BHe⁶⁺ at a bond length of 0.8, 3pπ state: a lower bound for an excited state, by cutting at its nodes

An electron moves around two fixed nuclei on the z axis: A, of charge 5, at z = −0.4, and B, of charge 2, at z = 0.4. The boron nucleus is A, not B. The electron's distances are a from A and b from B. In atomic units, without the constant Coulomb energy between A and B,
  H = −∇²/2 + V, with V = −5/a − 2/b.
Use the prolate spheroidal coordinates λ = 5(a + b)/4 and μ = 5(a − b)/4, and let p = λ² − μ², so that λ ≥ 1, −1 ≤ μ ≤ 1 and V = 15μ/(2p) − 35λ/(2p). The eigenfunctions with angular momentum 1 about the axis can be taken to be (x + iy) times a function of λ times a function of μ. E is the energy of the one with one node in λ and no nodes in μ, named here by its united-atom limit. Numerically, E ≈ −2.40503 (computed). The task is to prove E ≥ −2.406 without a basis set.

With the factor x + iy taken out, 0.32p(H + 2.406) acts as the sum of
  L = −(λ² − 1)∂²/∂λ² − 4λ∂/∂λ + 0.76992λ² − 5.6λ and
  M = −(1 − μ²)∂²/∂μ² + 4μ∂/∂μ + 2.4μ − 0.76992μ².
Let F be L's eigenvalue with one node, and G be M's with no nodes. If −2.406 is replaced by a higher energy, F + G falls, because p > 0, and it vanishes at E. So the claim is that F + G ≥ 0. Numerically F ≈ 0.45944 and G ≈ −0.45576, so the two lower bounds can afford to lose 0.00368 between them.

To bound an eigenvalue with n nodes, cut the range at any n points. Vanishing there is n conditions, so by the min–max principle the eigenvalue is at least the lowest of the pieces' own lowest eigenvalues, for functions that vanish at the cuts. Nothing is lost if the cuts are at the true nodes. By Barta's inequality, a piece's lowest eigenvalue is at least the infimum of w = Lφ/φ, or Mφ/φ, for any smooth φ that is positive inside it. Take φ to be exp(−S) times a factor that vanishes at the cuts, with separate coefficients in S on each piece. Each round works on one variable, and first tries moving its cuts, if any are free to move. If there are none, or that wins back too little of the loss, it adds a term instead. The terms to try are drawn at random from a short list, with some constants sized from the computed mean of λ on its outermost piece. They are judged by the total over the pieces, since moving the cuts can share out a gain. Optimized values are only computed. The losses come from the printed numbers, as does the final percentage, which is rounded up.

A hydrogen-like 3p orbital with this energy has its radial node at r ≈ 0.912. At that distance from the axis in the midplane, λ = √(1 + 6.25r²), so first cut at λ = 2.5. With only λ in S, some piece has no bound (computed), so include ln(λ) too.
On 1 ≤ λ ≤ 2.5, with φ = (2.5 − λ) exp(−αλ − β ln(λ)),
  w = −β(λ² − 1)/λ² + 4β + (4α − 5.6)λ + 0.76992λ² − 2β(λ² − 1)/(λ(2.5 − λ)) − 2α(λ² − 1)/(2.5 − λ) + 4λ/(2.5 − λ) − (β/λ + α)²(λ² − 1).
The best choice is α ≈ 0.948 and β ≈ −0.028, for which inf w ≈ 1.52.
On λ ≥ 2.5, with φ = (λ − 2.5) exp(−αλ − β ln(λ)),
  w = −β(λ² − 1)/λ² + 4β + (4α − 5.6)λ + 0.76992λ² + 2β(λ² − 1)/(λ(λ − 2.5)) + 2α(λ² − 1)/(λ − 2.5) − 4λ/(λ − 2.5) − (β/λ + α)²(λ² − 1).
The best choice is α ≈ 0.785 and β ≈ 0.419, for which inf w ≈ −1.22.

μ needs no cut.
On −1 ≤ μ ≤ 1, with φ = exp(−αμ),
  w = −α²(1 − μ²) + (2.4 − 4α)μ − 0.76992μ².
The best choice is α ≈ 0.600, for which inf w ≈ −0.77.

Round 1. The bounds lose 1.7 on F and 0.31 on G, so work on F. The lowest piece is λ ≥ 2.5. A piece's level rises as it shrinks, so adjust the cut numerically, towards equal bounds. Rounded, the new cut is at λ = 2.7913, and inf w on the pieces is 0.4480 and 0.4479.

Round 2. The bounds lose 0.012 on F and 0.31 on G, so work on G. The best S is about 0.6μ, for which w is −0.69, −0.46, −0.36, −0.43 and −0.62 at μ = −0.9, −0.5, 0, 0.4 and 0.8. Try another term in S:
  term | inf w
  1/(2 + μ) | −0.5495
  ln(1 + μ²) | −0.5032
  ln(2 − μ) | −0.4703
  μ⁴ | −0.5431
  1/(2 − μ) | −0.4884
Keep ln(2 − μ), so that S = αμ + β ln(2 − μ).

Round 3. The bounds lose 0.012 on F and 0.015 on G, so work on G. The best S is about 0.8083μ + 0.4 ln(2 − μ), for which w is −0.465, −0.459, −0.470, −0.450 and −0.274 at μ = −0.9, −0.5, 0, 0.4 and 0.8. Try another term in S:
  term | inf w
  ln(1 + μ²) | −0.46806
  μ³ | −0.45974
  μ² | −0.45741
  μ⁶ | −0.46576
Keep μ², so that S = αμ + β ln(2 − μ) + γμ².

Round 4. The bounds lose 0.012 on F and 0.0017 on G, so work on F. An attempt to move the cut gains little. The piece whose bound is furthest below its own computed level is λ ≥ 2.7913, where the best S is about 0.8711λ − 0.137 ln(λ), for which w is 0.489, 0.463, 0.452, 0.820 and 3.385 at λ = 3, 4.1, 6.2, 11.6 and 22.2. Try another term in S:
  term | inf w on each piece
  1/(1 + λ) | 0.45578, 0.45758
  1/λ | 0.45755, 0.46151
  λ³ | 0.45395, 0.44791
  ln(1 + λ) | 0.45764, 0.46102
  1/(5 + λ) | 0.45677, 0.46153
On the unbounded piece, λ² or λ³ would send w to −∞, so neither is ever used there, and the last entry in such a row is just the old bound.
Keep 1/λ, which has the highest total, so that S = αλ + β ln(λ) + γ/λ.

Round 5. The bounds lose 0.0019 on F and 0.0017 on G, so work on F. The lowest piece is 1 ≤ λ ≤ 2.7913. A piece's level rises as it shrinks, so adjust the cut numerically, towards equal bounds. Rounded, the new cut is at λ = 2.79082, and inf w on the pieces is 0.45908 and 0.45906.

The bounds are now about 0.45906 and −0.45741, whose sum is safely positive. So it is enough to prove F ≥ 0.458 and G ≥ −0.458. On each piece, try subsets of the terms, and keep the fewest that leave room for rounding. Round their coefficients one at a time, optimizing the rest again. With these rounded coefficients, each piece's inequality is one for a polynomial on an interval, and is proved by Bernstein subdivision:
  1 ≤ λ ≤ 2.79082: φ = (2.79082 − λ) exp(−S) with S = 0.8715λ − 0.156 ln(λ) − 0.05/λ gives w ≥ 0.458
  λ ≥ 2.79082: φ = (λ − 2.79082) exp(−S) with S = 0.8771λ − 0.185 ln(λ) − 0.09/λ gives w ≥ 0.458
  −1 ≤ μ ≤ 1: φ = exp(−S) with S = 0.69μ + 0.15 ln(2 − μ) − 0.02μ² gives w ≥ −0.458
Hence F + G ≥ 0, and E ≥ −2.406, which is within 0.041% of the computed E.